Confining the equilibrium size of ¹A₁ in two electrons on four charges 1/2 (regular tetrahedron)

Two electrons move in the continuum around fixed point charges: X(1), X(2), X(3) and X(4) form a regular tetrahedron of edge R. In atomic units Ĥ = h₁ + h₂ + 1/r₁₂ + C/R, with h = −∇²/2 − (1/2)/r_X(1) − (1/2)/r_X(2) − (1/2)/r_X(3) − (1/2)/r_X(4). Here C/R is the centres' exact repulsion, so C is 6·(1/4)/1 = 1.5. The point group is Td, with X(1) at (0.35, 0.35, 0.35)R, X(2) at (−0.35, −0.35, 0.35)R, X(3) at (0.35, −0.35, −0.35)R and X(4) at (−0.35, 0.35, −0.35)R. E(R) is the lowest level in ¹A₁ (totally symmetric). Where is its minimum, with the shape held fixed?

Bounds are rounded outwards (lower ones down, upper ones up), and each chord's constant term comes from its rounded slope. Gaps and percentages come from the printed numbers, and the gaps are rounded up.

At each size, h is replaced by certified lower bounds on its levels, and 1/r₁₂ by the smaller (Q r₁₂ Q)⁻¹ on a set Q of orbital pairs. That is Bazley's lower bound on E, and it also gives a ρ below the next level. A normalized ψ of K correlated Gaussians gives the upper bound λ, with residual r = (Ĥ − λ)ψ. For a shift c that makes Ĥ + c positive, (Ĥ − E)(Ĥ − ρ)/(Ĥ + c) ≥ 0. This weighted form of Temple's inequality puts E within the gap μ(ρ + c)/(ρ − λ) of λ, for a certified μ ≥ ⟨r|(Ĥ + c)⁻¹|r⟩, rounded up far enough to cover the rounding of λ. An uncertified scan with a small basis locates the well and guides the choice of sizes. At R = 1.92, where ρ = −0.314 and c = 1.909:

K | λ | weighted gap
8 | −0.60251 | 0.000864·1.595/0.28851 ≤ 0.00478
16 | −0.602802 | 9.27×10⁻⁵·1.595/0.288802 ≤ 0.000512
32 | −0.6028327 | 9.37×10⁻⁶·1.595/0.2888327 ≤ 0.0000518
64 | −0.60283591 | 4.99×10⁻⁷·1.595/0.28883591 ≤ 0.00000276

The well's lowest upper bound is U = −0.60283591, at R = 1.92. Other sizes, each with its own c, can do with fewer Gaussians where they lie well above that:

R | Bazley | ρ | K | λ | weighted gap | best lower bound L | seconds
0.7 | −0.0572 | 0.481 | 8 | −0.0316 | 0.00155·3.439/0.5126 ≤ 0.0104 | −0.0420 | 6.9
1.4 | −0.5821 | −0.205 | 16 | −0.564874 | 0.000110·1.994/0.359874 ≤ 0.000610 | −0.565484 | 8.0
1.8 | −0.6164 | −0.298 | 32 | −0.6014216 | 6.60×10⁻⁶·1.679/0.3034216 ≤ 0.0000366 | −0.6014582 | 18
1.895 | −0.6166 | −0.311 | 64 | −0.60276899 | 5.09×10⁻⁷·1.608/0.29176899 ≤ 0.00000281 | −0.60277180 | 58
1.915 | −0.6165 | −0.313 | 64 | −0.60283118 | 5.04×10⁻⁷·1.594/0.28983118 ≤ 0.00000278 | −0.60283396 | 53
1.92 | −0.6164 | −0.314 | 64 | −0.60283591 | 4.99×10⁻⁷·1.595/0.28883591 ≤ 0.00000276 | −0.60283867 | 61
1.931 | −0.6163 | −0.316 | 64 | −0.60283151 | 4.83×10⁻⁷·1.598/0.28683151 ≤ 0.00000270 | −0.60283421 | 56
1.953 | −0.6159 | −0.318 | 64 | −0.60276355 | 5.84×10⁻⁷·1.584/0.28476355 ≤ 0.00000325 | −0.60276680 | 55
2.07 | −0.6132 | −0.328 | 32 | −0.6012303 | 6.60×10⁻⁶·1.518/0.2732303 ≤ 0.0000367 | −0.6012670 | 18
2.7 | −0.5823 | −0.393 | 16 | −0.574011 | 8.58×10⁻⁵·1.222/0.181011 ≤ 0.000580 | −0.574591 | 9.1
5.5 | −0.4317 | −0.349 | 8 | −0.42984 | 0.000675·0.659/0.08084 ≤ 0.00551 | −0.4317 | 4.6
12 | −0.3044 | −0.267 | 8 | −0.30356 | 0.000434·0.748/0.03656 ≤ 0.00888 | −0.3044 | 5.5

Scaling lengths by R turns R²Ĥ into a kinetic energy plus R times a fixed potential, so R²E is concave and lies above its chords. Between sizes a and b, R²(E − U) is therefore at least its own chord less |U|(R − a)(b − R). Give each size with L > U the reach w = R√((L − U)/|U|), rounded down. By Cauchy–Schwarz, E stays above U between two sizes whose reaches add up to more than the step between them:

R | L − U | w | w + next w, against the step
0.7 | 0.56083591 | 0.675 | 1.023 > 0.7
1.4 | 0.03735191 | 0.348 | 0.434 > 0.4
1.8 | 0.00137771 | 0.086 | 0.1055 > 0.095
1.895 | 0.00006411 | 0.0195 | 0.02294 > 0.02
1.915 | 0.00000195 | 0.00344 | —
1.92 | −0.00000276 | no reach | —
1.931 | 0.00000170 | 0.00324 | 0.02414 > 0.022
1.953 | 0.00006911 | 0.0209 | 0.1259 > 0.117
2.07 | 0.00156891 | 0.105 | 0.689 > 0.63
2.7 | 0.02824491 | 0.584 | 3.514 > 2.8
5.5 | 0.17113591 | 2.93 | 11.37 > 6.5
12 | 0.29843591 | 8.44 | —

For small R, uniting the centres and dropping the electrons' repulsion (1s², charge 2) gives E ≥ −4 + 1.5/R, which is at least −0.25 up to R = 0.4. Its reach there is 0.306, and 0.981 > 0.3 joins it to R = 0.7. For large R, the lowest level of h is above −0.2623 at R = 12 and never falls on stretching (Lieb and Simon), so from there on E ≥ −0.5246 > U. Over all R, then, E is lowest between R = 1.915 and 1.931 (±0.42%). The chords there, rounded down to R²E ≥ 2.22314992 − 2.31534083R and 2.23213369 − 2.32001988R, keep E above −0.6028387 and −0.6028417, so that minimum is in [−0.6028417, −0.60283591]. The minimum is between 0.35283591 and 0.3528417 below separated centres with one 1s electron on a charge 1/2 and one 1s electron on another charge 1/2 (−1/8 − 1/8 = −0.25), a depth known to ±0.00082%. Other ways of breaking up, or of changing shape, may lie lower. Bazley's bounds alone first exceed U at R = 1.4 and 2.7, going outwards.